Bose–Bose mixture on the two-leg ladder at filling 1 + 1

Each site of the infinite two-leg ladder holds any number of bosons a and b, with n = n_a + n_b. A site has 2 leg bonds and 1 rung bond.
H = −Σ_leg K_ij − ½ Σ_rung K_ij + Σ u_i, with K_ij = a_i†a_j + b_i†b_j + h.c. and u = (5/2)n_a(n_a − 1) + (5/2)n_b(n_b − 1) + 10n_a n_b.
Bound e, the lowest energy per site at mean density ⟨n_a⟩ = 1 and ⟨n_b⟩ = 1.

Bounds and percentage ranges are rounded outwards (lower ends down, upper ends up). Gaps and other percentages come from the printed numbers.

Anderson's bound writes H as a sum of overlapping cluster Hamiltonians h, each at least its lowest level. A chemical potential handles the density: replacing u by v = u − 4.3n shifts e by −8.6. Each h conserves N = Σ n, so small N can be diagonalized (levels at or near the minimum are rounded down, to certified floors). For the tail of large N, h is bounded by a sum of one-site floors, since ±K_ij ≤ n_i + n_j, and minimizing over the composition gives u ≥ (5/2)n² − (5/2)n.
A leg bond has h = −K₁₂ + 0.4(v₁ + v₂). On |ab, ab⟩, |a², b²⟩, |ab², a⟩, |a²b, b⟩, |a²b², 0⟩ (symmetrized) it is [1.12, 0, −2, −2, 0; 0, −2.88, −√2, −√2, 0; −2, −√2, 3.12, 0, −√2; −2, −√2, 0, 3.12, −√2; 0, 0, −√2, −√2, 13.12]. For N = 0…4 the lowest levels, with their (N_a, N_b), are 0, −2.72 (1, 0), −4.676 (2, 0), −5.6242 (3, 0), −5.6246 (4, 0). For whole n the floor is n² − 3.72n ≥ 1.3n − 6.06 on each end, so h ≥ 1.3N − 12.12, which is at least −5.62 from N = 5 on.
A rung bond has 1/2 times the h of a leg bond.
So e ≥ 8.6 − 5.6246 + 1/2 × (−2.8123) ≥ 1.569.

For the star of bonds around a site, let h be 0.62u − 3.71n at the centre, plus the mean of 0.34u − 1.73n − K over its 2 leg neighbours, plus 0.04u − 0.11n − 0.25K for its rung neighbour. For N = 0…11 the lowest levels, with their (N_a, N_b), are 0, −3.892 (1, 0), −5.639 (2, 0), −6.924 (3, 0), −7.863 (4, 0), −8.451 (5, 0), −8.806 (6, 0), −9.003 (7, 0), −9.0527 (8, 0), −8.961 (9, 0), −8.731 (10, 0), −8.365 (11, 0), and none is below −7.864 from there to N = 14. For whole n the floor is 1.55n² − 6.51n ≥ n − 8.82 on the centre, 0.425n² − 1.79n ≥ n − 4.545 on each of 2 tips and 0.1n² − 0.46n ≥ n − 5.32 on one tip, so h ≥ N − 23.23, which is at least −8.23 from N = 15 on. The stars add up to H with u replaced by u − 5.55n, so e ≥ 11.1 − 9.0527 ≥ 2.047.

Trial states bound e from above. The best Gutzwiller product of one-site states that was found without phase separation has probabilities P(0), P(1), … ≈ 0.010, 0.223, 0.545, 0.202, 0.019, 0.001, <0.001, … with |⟨a⟩| = 0.08 and |⟨b⟩| = 1.24 on 1 of 2 sites, and 0.010, 0.223, 0.545, 0.202, 0.019, 0.001, <0.001, … with |⟨a⟩| = 1.24 and |⟨b⟩| = 0.08 on 1 of 2 sites. From its unrounded amplitudes, on-site energy 6.415 and hopping −3.208 give e ≤ 3.207. Products of clusters of 2 sites, holding 1/2 of the leg bonds, give 3.119. Matrix-product states of bond dimension 2, 4 and 8 give 3.102, 2.996 and 2.958. Separating the species, each at density 2, in a matrix-product state, gives 1/2 × 2.269 + 1/2 × 2.269, or e ≤ 2.269.

In the table, a cluster's bonds first have equal weights within a class, each with its share of its ends. Then each u, n_a, n_b and bond gets its own weight. The chemical potential is optimized for every entry. Sectors up to the listed N (lower for a row's smaller clusters) are certified one by one, on symmetric states, which hold the lowest level by Perron–Frobenius. Gaps from the reweighted bounds to 2.269 are relative to T = 4.16, the size of the hopping energy in the phase-separated state.
clusters | sites | N ≤ | states in the largest sector | e ≥ (equal) | e ≥ (reweighted) | gap | seconds
bonds | 2, 2 | 18 | 50 | 1.569 | 1.569 | 17% | 1
pairs of adjacent bonds of one class + rung bonds | 3, 2 | 9 | 162 | 1.819 | 1.840 | 10% | 0.6
stars | 4 | 14 | 7400 | 2.029 | 2.048 | 5.3% | 12
4-rings | 4 | 12 | 1776 | 1.936 | 1.936 | 8.0% | 2

Once averaged over the lattice's symmetries, a state has the same ⟨n⟩, ⟨u⟩ and ⟨K⟩ throughout each class, and reweighting exploits that. The optimum of the equally weighted stars has these uncertified averages:
part | averages | its best share of the class's u or K
α: 1 site of degree 3 | ⟨n⟩ = 2.00, ⟨u⟩ = 6.42 | 0.62
β: 2 sites of degree 1 | ⟨n⟩ = 2.00, ⟨u⟩ = 6.25 | 0.34
γ: 1 site of degree 1 | ⟨n⟩ = 1.99, ⟨u⟩ = 6.02 | 0.04
2 leg bonds α–β | ⟨K⟩ = 3.46 | 1.00
1 rung bond α–γ | ⟨K⟩ = 3.29 | 1.00
After reweighting, ⟨u⟩ = 6.33 on sites, ⟨K⟩ = 3.44 on leg bonds and ⟨K⟩ = 3.37 on rung bonds. Leaving the weights of n or of u unoptimized gives 2.034 or 2.029. With all weights free, also making equivalent sites agree on every P(n) up to n = 5 adds nothing visible. At the reweighted optimum (2.048) the 4-site cluster has N = 8. Thus 2.048 ≤ e ≤ 2.269, and the Gutzwiller bound is too high by 22% to 28% of T.

With the hopping scaled by s, using reweighted pairs of adjacent bonds of one class + rung bonds:
s | e ≥ | Gutzwiller e ≤
1/4 | 4.691 | 5.001
1/2 | 3.898 | 4.633
3/4 | 2.910 | 3.973
5/4 | 0.726 | 2.377
3/2 | −0.415 | 1.503
2 | −2.749 | −0.342
As e is concave in s, the true hopping energy at s = 1 is at least (−2.749 − 2.269)/1 = −5.018 and at most (2.269 − 3.898)/0.5 = −3.258.